Ising model on the strained honeycomb lattice, with J₁, J₂, J₃ and J₄

The infinite strained honeycomb lattice has sites (0,0), (0,2), repeated with periods (1,3) and (−1,3), with metric R² = 4x² + y². Each site has a spin σ = ±1, and H = Σ J σᵢσⱼ, counting each pair once, with couplings labelled by symmetry class.

class | R² | example | pairs per site
1 | 4 | (0,0) to (0,2) | 1/2
2 | 5 | (1,−1) to (0,0) | 1
3 | 13 | (0,0) to (1,3) | 2
4 | 16 | (0,0) to (2,0) | 1

Bound the ground-state energy per site, E₀, for (J₁, J₂, J₃, J₄) = (3, −1, 1, 1), (3, 1, 1, 1), (−2, −1, 1, 1) and (−10, −8, −1, 2).

With spatial averages C = ⟨σᵢσⱼ⟩, the energy per site is E = (1/2)J₁C₁ + J₂C₂ + 2J₃C₃ + J₄C₄. An inequality that holds in every state of a small cluster can be averaged over all the cluster's symmetry images. That makes it a linear constraint on these moments in any configuration, periodic or not. Below, a, b, c, … are the values on a cluster's sites, in order, and brackets give the classes of their pairs. Each step adds a constraint that the last optimum violates, and minimizes E again. The steps were picked from a wider search, with the final certificate known.

For (3, −1, 1, 1), E = (3/2)C₁ − C₂ + 2C₃ + C₄. Term by term, E ≥ −11/2 at the moments (C₁, C₂, C₃, C₄) = (−1, 1, −1, −1).
On the triangle a (1,−1), b (0,0), c (2,0) [ab, ac in class 2; bc in 4], ⟨(b+c−a)²⟩ = 3 − 4C₂ + 2C₄ ≥ 1, as the sum is odd, so L₁ = 1 − 2C₂ + C₄ ≥ 0. It was −2 at the last optimum; now linear programming gives E ≥ −9/2 at (−1, 0, −1, −1).
On the triangle a (1,−1), b (0,0), c (0,2) [bc in 1; ab in 2; ac in 3], (a+b+c)² ≥ 1 gives L₂ = 1 + C₁ + C₂ + C₃ ≥ 0. It was −1; now E ≥ −7/2 at (−1, 1, −1, 1).
The certificate is E + 7/2 = L₁ + L₂ + (1/2)(1 + C₁) + (1 + C₃), in which no term is negative. From above, a search of periodic cells suggests σ = −1 only where y ≡ 0, 5 mod 6 (4-site cell). Per cell 2 of 2, 0 of 4, 8 of 8 and 0 of 4 pairs are antiparallel, which matches the optimum, so E₀ = −7/2.
Relative to the ordering energy (a uniformly random configuration’s energy minus this one’s), 7/2, the gap went 57%, 29%, 0, and dropping one constraint reopens it to 57% (L₁) or 29% (L₂). For general couplings the multipliers are J₄ on L₁, J₂ + 2J₄ on L₂, (J₁ − 2J₂ − 4J₄)/2 on (1 + C₁) and 2J₃ − J₂ − 2J₄ on (1 + C₃). Varying J₃ alone, the proof holds for J₃ ≥ 1/2. Below 1/2 the structure is beaten by σ = −1 only where x + y ≡ 0 mod 4 (4-site cell), with moments (−1, 0, 0, −1).

For (3, 1, 1, 1), E = (3/2)C₁ + C₂ + 2C₃ + C₄. With L₁ and L₂, E ≥ −3 at (0, 0, −1, −1).
On (0,0), (2,0), (1,3) [ac, bc in 3; ab in 4], (a+b+c)² ≥ 1 gives L₃ = 1 + 2C₃ + C₄ ≥ 0. It was −2; now E ≥ −5/2 at (−1, 0, 0, −1).
The certificate is E + 5/2 = (1/4)L₁ + (3/2)L₂ + (1/4)L₃ + (1/2)(1 + C₄). Take σ = −1 only where x + y ≡ 0 mod 4 (4-site cell). Per cell 2 of 2, 2 of 4, 4 of 8 and 4 of 4 pairs are antiparallel, which matches the optimum, so E₀ = −5/2.
Relative to the ordering energy, 5/2, the gap went 20%, 0, and dropping one constraint reopens it to 40% (L₂) or 20% (L₃). Dropping just L₁ costs nothing. As C₂ = −(1/2)L₁ + (1/2)(1 + C₄), any configuration within ε of E₀ has −2ε ≤ C₂ ≤ ε.

For (−2, −1, 1, 1), E = −C₁ − C₂ + 2C₃ + C₄. With L₁ to L₃, E ≥ −3 at (1, 1, −1, 1).
On the sites of L₂, (a−b+c)² ≥ 1 gives L₄ = 1 − C₁ − C₂ + C₃ ≥ 0. It was −2; now E ≥ −2 at (1, 0, 0, −1).
The certificate is E + 2 = (1/4)L₁ + (3/4)L₃ + (1/2)L₄ + (1/2)(1 − C₁). Take σ = −1 only where 3x − y ≡ 0, 10 mod 12 (4-site cell). Per cell 0 of 2, 2 of 4, 4 of 8 and 4 of 4 pairs are antiparallel, which matches the optimum, so E₀ = −2.
Relative to the ordering energy, 2, the gap went 50%, 0, and dropping one constraint reopens it to 50% (L₃) or 50% (L₄). Dropping just L₁ costs nothing. For general couplings the multipliers are (2J₄ − J₂ − 2J₃)/4 on L₁, (J₂ + 2J₃ + 2J₄)/4 on L₃, (2J₃ − J₂ − 2J₄)/2 on L₄ and (J₂ + 2J₄ − J₁ − 2J₃)/2 on (1 − C₁). Varying J₄ alone, the proof holds for 1/2 ≤ J₄ ≤ 3/2. Below 1/2 the structure is beaten by σ = −1 only where y ≡ 0, 5 mod 6 (4-site cell), with moments (−1, 1, −1, 1).

For (−10, −8, −1, 2), E = −5C₁ − 8C₂ − 2C₃ + 2C₄. With L₁ to L₄, E ≥ −13 at (1, 1, 1, 1).
The certificate is E + 13 = 2L₁ + 5(1 − C₁) + 4(1 − C₂) + 2(1 − C₃). Take σ = +1 everywhere. Per cell 0 of 1, 0 of 2, 0 of 4 and 0 of 2 pairs are antiparallel, which matches the optimum, so E₀ = −13.
Relative to the ordering energy, 13, dropping one constraint reopens the gap to 31% (L₁). As C₄ = 1 + L₁ − 2(1 − C₂), and C₄ ≤ 1 always, any configuration within ε of E₀ has 1 − (1/2)ε ≤ C₄ ≤ 1.

The searches whose results were kept took 0.4 s.